Is there a complete gap above band 4 of a tetragonal lattice with space group P4/mbm?

An atom in the infinite continuum has H = −∇² + V with

V = 1.5 cos z − (sin 2x sin y cos z − sin x sin 2y cos z).

The coordinates are the phases bᵢ·r of the cell's reciprocal basis, so ∇² = ∂x² + ∂y² + 1.5∂z², with energies in units of ħ²b₁²/2m. Reciprocal vectors G = (h, j, l) have integer entries, and |G|² = h² + j² + 1.5l². Bound Δ = min E₅(k) − max E₄(k), over the whole Brillouin zone of the primitive cell.

Bounds are rounded outwards (lower ones down, upper ones up), and squared distances are rounded up. Percentages and bounds on Δ come from the printed numbers, unless marked “before rounding” or “by slope”.

Term by term V ≥ −(1.5×1 + 1×2) = −3.5, and subdividing the cell proves V ≥ v = −3.04.

Symmetry and time reversal leave 1/16 of the zone, a polyhedron with corners Γ = (0, 0, 0), X = (1/2, 0, 0), Z = (0, 0, 1/2), M = (1/2, 1/2, 0), R = (1/2, 0, 1/2) and A = (1/2, 1/2, 1/2), where |k|² ≤ 7/8. Plane waves up to a cutoff give upper bounds. On the rest H(k) ≥ d(G) = (|G| − |k|max)² − 3.04. If every d exceeds 1.7, subtracting Σ V|G⟩⟨G|V/(d − 1.7) over them (Schur) gives a lower matrix, whose levels below 1.7 are lower bounds at every k. Where a coarse search puts the edges, the two matrices give:

G² up to | waves | least d | E₄ at R | E₅ at Γ
4 | 31 | (√5 − 0.935)² − 3.04 ≈ −1.3 | ≤ 0.636, no lower bound | ≤ 0.451, no lower bound
7 | 73 | (√8 − 0.935)² − 3.04 ≈ 0.5 | ≤ 0.567, no lower bound | ≤ 0.433, no lower bound
11.5 | 153 | (√13 − 0.935)² − 3.04 ≈ 4.1 | [0.468, 0.498] | [0.4228, 0.4256]
18.5 | 291 | (√19 − 0.935)² − 3.04 ≈ 8.7 | [0.4858, 0.4881] | [0.424718, 0.424753]
25 | 425 | (√26 − 0.935)² − 3.04 ≈ 14.3 | [0.48684, 0.48697] | [0.424732, 0.424740]

With 425 waves, the symmetry points and corners show that Δ ≤ 0.425 − 0.486 = −0.061:

k | levels for V = 0 | lower bands, roughly | E₄ | E₅
Γ | 0, 1 (×4) | −0.62, 0.30, 0.32 | [0.322, 0.323] | [0.424, 0.425]
X | 1/4 (×2), 5/4 (×4) | −0.37, −0.37, 0.46 | [0.456, 0.457] | [0.768, 0.769]
Z | 3/8 (×2), 11/8 (×8) | −0.58, 0.34, 0.36 | [0.361, 0.362] | [0.470, 0.471]
M | 1/2 (×4), 2 (×8) | −0.15, −0.15, −0.12 | [−0.118, −0.117] | [1.588, 1.589]
R | 5/8 (×4), 13/8 (×8) | −0.33, −0.33, 0.49 | [0.486, 0.487] | [0.826, 0.827]
A | 7/8 (×8) | −0.11, −0.11, −0.07 | [−0.075, −0.074] | [1.356, 1.357]

In between, use that H(k) − |k|² is affine in k. Cut the domain into eight cells and freeze the four lowest states of each centre. Their top Ritz value is at least E₄ and convex in k, so the corners prove E₄ ≤ 0.789:

corners (worst 6 cells) | top Ritz value there
Γ, Z, R, (1/4, 1/4, 1/4) | 0.539, 0.501, 0.673, 0.789
Γ, X, R, (1/4, 1/4, 1/4) | 0.591, 0.588, 0.736, 0.668
(1/4, 1/4, 1/4), Z, R, (1/4, 1/4, 1/2) | 0.609, 0.711, 0.616, 0.571
(1/4, 1/4, 1/4), X, R, A | 0.463, 0.696, 0.662, 0.036
Γ, X, (1/4, 1/4, 0), (1/4, 1/4, 1/4) | 0.683, 0.577, 0.541, 0.596
(1/4, 1/4, 1/4), X, M, A | 0.478, 0.627, −0.067, 0.086

For E₅, cut the domain afresh, and in each cell add to the lower matrix a large multiple of the projector on the centre's four lowest states. That has rank four, so the least eigenvalue μ is still at most E₅. For any point c, μ − |k − c|² is concave in k, so its least value at the corners bounds the whole cell. With rounded entries this gives E₅ ≥ 0.362:

corners (worst 6 cells) | μ there | c | squared distance to c | least difference
Γ, (0, 0, 1/4), (1/4, 0, 1/4), (1/4, 1/4, 1/4) | 0.377, 0.397, 0.764, 0.690 | (0, 0, 0.1) | 0.015, 0.034, 0.097, 0.159 | 0.362
Γ, X, (1/4, 0, 1/4), (1/4, 1/4, 1/4) | 0.366, 0.676, 0.772, 0.744 | Γ | 0, 0.250, 0.157, 0.219 | 0.366
Γ, X, M, A | 0.377, 0.652, 1.570, 1.174 | (0.02, 0.02, 0.02) | 0.002, 0.232, 0.462, 0.807 | 0.367
(0, 0, 1/4), Z, (1/4, 0, 1/4), (1/4, 1/4, 1/4) | 0.398, 0.420, 0.762, 0.696 | (0, 0, 0.35) | 0.015, 0.034, 0.078, 0.140 | 0.383
(1/4, 0, 1/4), Z, R, (1/4, 1/4, 1/4) | 0.770, 0.410, 0.731, 0.754 | Z | 0.157, 0, 0.250, 0.219 | 0.410
(1/4, 1/4, 1/4), Z, R, A | 0.989, 0.420, 0.708, 1.347 | Z | 0.219, 0, 0.250, 0.500 | 0.420

Conversely, E₄ ≥ 0.56435 at about (0.164, 0.164, 0.500), found by the bisection below, and E₅ ≤ 0.42474 at Γ, so Δ ≤ −0.13961. The slack is the distance to that, as a share of its size. Now bisect the worst cell repeatedly, each half keeping its parent's bound if that is better. Here the corner values and distances aren't rounded. For comparison, the last column uses only that √(E + 3.04) has slope at most 1 in k, with at least as many cells.

cells | max E₄ ≤ | min E₅ ≥ | Δ ≥ | slack | time | Δ ≥, by slope
3 + 3 | 1.237 | 0.302 | −0.935 | 570% | 0.4 s | −3.861
8 + 8 | 0.789 | 0.363 | −0.426 | 205% | 1.5 s | −2.655
40 + 40 | 0.625 | 0.398 | −0.227 | 63% | 7.8 s | −1.406
200 + 200 | 0.5708 | 0.4242 | −0.1466 | 5.0% | 39 s | −0.746
800 + 800 | 0.56448 | 0.42473 | −0.13975 | 0.10% | 160 s | −0.423

So −0.13975 ≤ Δ ≤ −0.13961, and the bands overlap. Before rounding, the cutoff's uncertainty in the two levels behind the upper bound makes up 86% of this interval. Discarding the cells whose bounds rule them out puts the maximum within 0.27 of (0.164, 0.164, 0.5) and the minimum within 0.034 of Γ, up to symmetry, so the overlap is indirect. The symmetry points and corners alone overestimate Δ by at least 0.424 − 0.487 + 0.1396 = 0.0766.

The same proof at other depths gives:

V scaled by | max E₄ | min E₅ | Δ
0.5 | [1.147, 1.156] | [0.826, 0.828] | [−0.330, −0.319]
1 | [0.56435, 0.56448] | [0.42473, 0.42474] | [−0.13975, −0.13961]
1.5 | [−0.191, −0.174] | [−0.082, −0.081] | [0.092, 0.110]
2 | [−1.008, −0.992] | [−0.642, −0.640] | [0.350, 0.368]

The gap opens between 1 and 1.5 times this depth.